Fermions at fillings 1/3, 4/9 and 2/3 of the lowest Landau level, with V₁ = 1 and V₅ = 0.3

Spin-polarized fermions on the infinite plane are confined to the lowest Landau level, with ν particles per flux quantum. A pair with relative angular momentum m costs Vₘ, with V₁ = 1 and V₅ = 0.3, and all others zero. We bound e, the least energy per particle, in this projected model.

Bounds are rounded outwards: lower ones down, and upper ones (the trial states' energies) up. Gaps and percentages come from the printed numbers.

The guiding centres Rⱼ have a structure factor s = ⟨|Σⱼ exp(ik·Rⱼ)|²⟩/N ≥ 0, averaged over angles and without the mean density's peak. Write x = k² and [f] = ∫s f exp(−x/2) dx. A particle has on average aₘ = 2ν − 2(−1)ᵐ + [Lₘ] ≥ 0 partners of relative angular momentum m, with Laguerre's Lₘ(x). The statistics make aₘ = 0 for even m. Pairs of holes can't be negative in number either, so aₘ ≥ 8 − 4/ν for odd m. With U = L₁ + 0.3L₅ = 13/10 − (5/2)x + (3/2)x² − (1/2)x³ + (1/16)x⁴ − (1/400)x⁵, e = ½ΣVₘaₘ = 1.3ν + 1.3 + [U]/2. Since s ≥ 0, any W ≤ U has [W] ≤ [U]. A certificate is a W whose moment the constraints bound from below. Interval arithmetic proves each inequality for all x > 0.

Those are the pair constraints. For three-fermion operators O, ⟨O†O + OO†⟩ ≥ 0 gives matrix conditions on the same unknowns. T2 is for a pair with odd m and a hole with angular momentum j about it, up to some m + j. Its diagonal is aₘ/4 + [ψ] ≥ 1, where ψ = 2(i!/(i + l)!) xˡ Lᵢ⁽ˡ⁾(x)² exp(−x/2), i = min(m, j) and l = |m − j|. T1 is for three particles, up to some total angular momentum, and starts with 3a₁ + a₃ ≥ 16 − 16/(3ν).

ν = 1/3. No short certificate was found that gains much.

ν = 4/9. No short certificate was found that gains much.

ν = 2/3. Take W = U.

So [W] = −26/15 + (a₁ − 2) + 0.3(a₅ − 2), and e ≥ 13/6 − 13/15 = 1.3.

Upper bounds come from Hartree–Fock states. Uniform occupation gives 2νΣVₘ, and each density wave adds its direct energy less its exchange. Laughlin's 1/p state has aₘ = 0 for m < p, so its energy is at most the largest that the constraints then allow.

State | ν = 1/3 | ν = 4/9 | ν = 2/3
uniform occupation | 0.867 | 1.156 | 1.734
stripes | 0.446 (period 3.1) | 0.763 (period 3.1) | 1.523 (period 3.1)
triangular Wigner crystal | 0.453 | 0.723 | 1.527 (of holes)
triangular crystal of 2-particle bubbles | 0.669 | 0.921 | 1.635 (of holes)
triangular crystal of 3-particle bubbles | 0.821 | 0.998 | 1.711 (of holes)
Laughlin fluid | 0.515 (1/3) | – | –
domains of Laughlin's 1/3 and 2/3 | – | 1.036 | 1.558

Optimized lower bounds follow, first from the pair constraints up to a given m, and last with one group of them left out.

Constraints | ν = 1/3 | ν = 4/9 | ν = 2/3 | Time
m ≤ 5 | 0 | 0 | 1.300 | 0.02 s
m ≤ 7 | 0 | 0 | 1.300 | 0.01 s
m ≤ 11 | 0 | 0 | 1.300 | 0.03 s
m ≤ 15 | 0 | 0 | 1.300 | 0.03 s
m ≤ 19 | 0 | 0 | 1.300 | 0.04 s
pairs and T1 to 15 | 0 | 0.234 | 1.300 | 0.1 s
pairs and T2 to 4 | 0 | 0 | 1.300 | 0.04 s
pairs and T2 to 10 | 0 | 0.314 | 1.300 | 0.3 s
pairs and T1 to 15 and T2 to 16 | 0.005 | 0.392 | 1.302 | 0.9 s
m ≤ 19 without aₘ ≥ 0 | −0.564 | −0.036 | 1.299 | –
m ≤ 19 without hole pairs | – | – | 1.019 | –

With gaps relative to the best trial energy:
At ν = 1/3, 0.005 ≤ e ≤ 0.446 (99%); T1 and T2 close 1.1% of the gap that pairs leave.
At ν = 4/9, 0.392 ≤ e ≤ 0.723 (46%); T1 and T2 close 54% of the gap that pairs leave.
At ν = 2/3, 1.302 ≤ e ≤ 1.523 (15%); T1 and T2 close 0.90% of the gap that pairs leave.

The first amplitudes at the relaxations' optima are uncertified. They're left out for ν = 1/3 and ν = 4/9.

m | 1 | 3 | 5 | 7
ν = 2/3: aₘ with pair constraints | 2.00 | 3.49 | 2.00 | 2.74
with T1 and T2 | 2.00 | 3.30 | 2.02 | 2.57
in the best trial state | 2.30 | 2.93 | 2.48 | 2.53